How many s, p, d, f and g electrons does Np¹²⁺ have?

The neptunium ion Np¹²⁺ has 81 electrons and a fixed nucleus, with H = Σᵢ(−½∇ᵢ² − 93/rᵢ) + W (continuum, nonrelativistic, atomic units), where W sums 1/rᵢⱼ over 3240 pairs. Let n count the electrons with orbital angular momentum l. Bound ⟨n⟩ in an exact ground state, of energy E.

Bounds are rounded outwards (lower ones down, upper ones up). The gap and percentages come from the printed numbers.

The Hartree–Fock determinant [Xe] 4f¹⁴ 5d¹⁰ 5f 6s² ²F° gives E ≤ −26296. So for any number t, a lower bound L on H + tn gives, in the ground state, t⟨n⟩ ≥ L − E ≥ L + 26296. Smearing the 81 electrons to Gaussians of width s lowers their repulsion, and their difference from a screening charge (charges q shaped like exp(−r²/a²)) has a positive Coulomb energy. Dropping that square gives Onsager's inequality W ≥ Σᵢu(rᵢ) − D, with u(r) = maxₛ[Σq erf(r/√(a² + s²))/r − 1/(√(2π)s)] and D = ΣΣqq′/√(π(a² + a′²)). That leaves independent electrons, whose lowest levels we add up. At t = 0, (q, a) = (3.5, 0.022), (14.1, 0.079), (34.5, 0.24), (28.3, 0.65) gives D ≤ 9562.46 (the unrounded sum of self-energies near 222, 1004, 1979, 492 and cross terms near 679, 565, 172, 2172, 688, 1590). At a few radii, with one term for each Gaussian and the smeared electron's self-energy last, adding the terms as rounded:

r | best s | u(r) | screened charge 93 − ru
0.01 | 0.012 | 150 + 198 + 162 + 49 − 33 = 526 | 87.7
0.03 | 0.017 | 102 + 188 + 161 + 49 − 23 = 477 | 78.7
0.1 | 0.035 | 35.0 + 126.7 + 151.9 + 48.7 − 11.4 = 350.9 | 57.9
0.3 | 0.083 | 11.7 + 47.0 + 104.1 + 45.5 − 4.8 = 203.5 | 32.0
1 | 0.31 | 3.50 + 14.10 + 34.49 + 26.90 − 1.29 = 77.70 | 15.3
3 | 1.2 | 1.17 + 4.70 + 11.49 + 9.42 − 0.33 = 26.45 | 13.7

Lower bounds on the filled levels of −½∇² − 93/r + u are 1s² −3814.19, 2s² −674.39, 2p⁶ −654.83, 3s² −178.20, 3p⁶ −168.20, 3d¹⁰ −148.99, 4s² −51.71, 4p⁶ −46.97, 4d¹⁰ −38.00, 4f¹⁴ −25.54, 5s² −17.26, 5p⁶ −15.34, 5d¹⁰ −11.90, 6s² −7.85, 5f −7.73, so E ≥ −17153.43 − 9562.46 ≥ −26716. That gap, 420 or 1.6% of the upper bound's size, gets divided by t, so t can't be small, while a large t distorts the atom.

The term tn shifts every level of one l by t, so t > 0 bounds the count from below and t < 0 from above. Each time the screening is refitted and the levels are refilled. An l that the determinant leaves empty is only lowered. The table has the best t tried from a round series, and, if that gives information, a smaller and a larger one.

l | t | L | count
s | 100 | −26008 | ≥ 2.8
s | 200 | −25459 | ≥ 4.1
s | 500 | −24259 | ≥ 4.0
s | −20 | −27044 | ≤ 37.4
s | −50 | −27908 | ≤ 32.3
s | −100 | −29993 | ≤ 37.0
p | 70 | −25582 | ≥ 10.2
p | 150 | −24622 | ≥ 11.1
p | 300 | −23566 | ≥ 9.1
p | −20 | −27369 | ≤ 53.7
p | −50 | −28643 | ≤ 47.0
p | −100 | −31480 | ≤ 51.9
d | 70 | −25619 | ≥ 9.6
d | 150 | −24819 | ≥ 9.8
d | 300 | −24593 | ≥ 5.6
d | −20 | −27438 | ≤ 57.1
d | −50 | −28851 | ≤ 51.1
d | −100 | −31788 | ≤ 55.0
f | 3000 | −26337 | ≥ −0.1 (no information)
f | −20 | −27276 | ≤ 49.0
f | −50 | −28398 | ≤ 42.1
f | −100 | −30931 | ≤ 46.4
g | −15 | −26833 | ≤ 35.8
g | −30 | −27148 | ≤ 28.4
g | −70 | −28577 | ≤ 32.6

With the s levels raised by 200, (q, a) = (3.1, 0.021), (13.2, 0.074), (32, 0.23), (32.3, 0.64) gives D ≤ 9244.16 and, per electron, the lower bounds 1s² −3624.72, 2p⁶ −663.53, 2s² −482.75, 3p⁶ −174.53, 3d¹⁰ −155.78, 4p⁶ −50.09, 4d¹⁰ −41.21, 4f¹⁴ −29.00, 5p⁶ −16.07, 5d¹⁰ −12.52, 5f⁹ −8.14, so H + tn ≥ −16214.62 − 9244.16 ≥ −25459. Compared with t = 0, the filling has 8 more in 5f, with 2 fewer in 3s, 2 fewer in 4s, 2 fewer in 5s and 2 fewer in 6s. Hence the s count is ≥ (−25459 + 26296)/200 ≥ 4.1.

With the p levels lowered by 50, (q, a) = (4.5, 0.025), (18.3, 0.095), (32, 0.3), (23.7, 1.6) gives D ≤ 7722.98 and, per electron, the lower bounds 1s² −3845.23, 2p⁶ −736.43, 2s² −706.32, 3p⁶ −249.44, 3s² −209.39, 3d¹⁰ −180.59, 4p⁶ −122.43, 5p⁶ −81.97, 4s² −77.08, 6p⁶ −65.82, 4d¹⁰ −63.82, 7p⁶ −58.43, 8p⁶ −55.03, 9p⁶ −53.38, 4f⁵ −52.46, so H + tn ≥ −20920.02 − 7722.98 ≥ −28643. Compared with t = 0, the filling has 6 more in 6p, 6 more in 7p, 6 more in 8p and 6 more in 9p, with 9 fewer in 4f, 2 fewer in 5s, 10 fewer in 5d, 1 fewer in 5f and 2 fewer in 6s. Hence the p count is ≤ (−28643 + 26296)/(−50) ≤ 47.0.

With the f levels lowered by 50, (q, a) = (4.7, 0.026), (17.6, 0.1), (30.2, 0.27), (27.1, 1) gives D ≤ 8362.92 and, per electron, the lower bounds 1s² −3840.63, 2s² −697.54, 2p⁶ −678.33, 3s² −197.80, 3p⁶ −187.94, 3d¹⁰ −169.27, 4f¹⁴ −91.94, 4s² −67.39, 5f¹⁴ −65.44, 4p⁶ −62.72, 6f¹⁴ −56.81, 7f³ −54.04, so H + tn ≥ −20034.14 − 8362.92 ≥ −28398. Compared with t = 0, the filling has 13 more in 5f, 14 more in 6f and 3 more in 7f, with 10 fewer in 4d, 2 fewer in 5s, 6 fewer in 5p, 10 fewer in 5d and 2 fewer in 6s. Hence the f count is ≤ (−28398 + 26296)/(−50) ≤ 42.1.

Taking the best rows, and that each count lies between 0 and 81:

l | determinant | certified
s | 2 + 2 + 2 + 2 + 2 + 2 | 4.1 to 32.3
p | 6 + 6 + 6 + 6 | 11.1 to 47.0
d | 10 + 10 + 10 | 9.8 to 51.1
f | 14 + 1 | 0.0 to 42.1
g | 0 | 0.0 to 28.4

The lower bounds account for 25.0 of the 81 electrons, or 31%. The table shows a positive mean count for s, p and d, and leaves that open for f and g.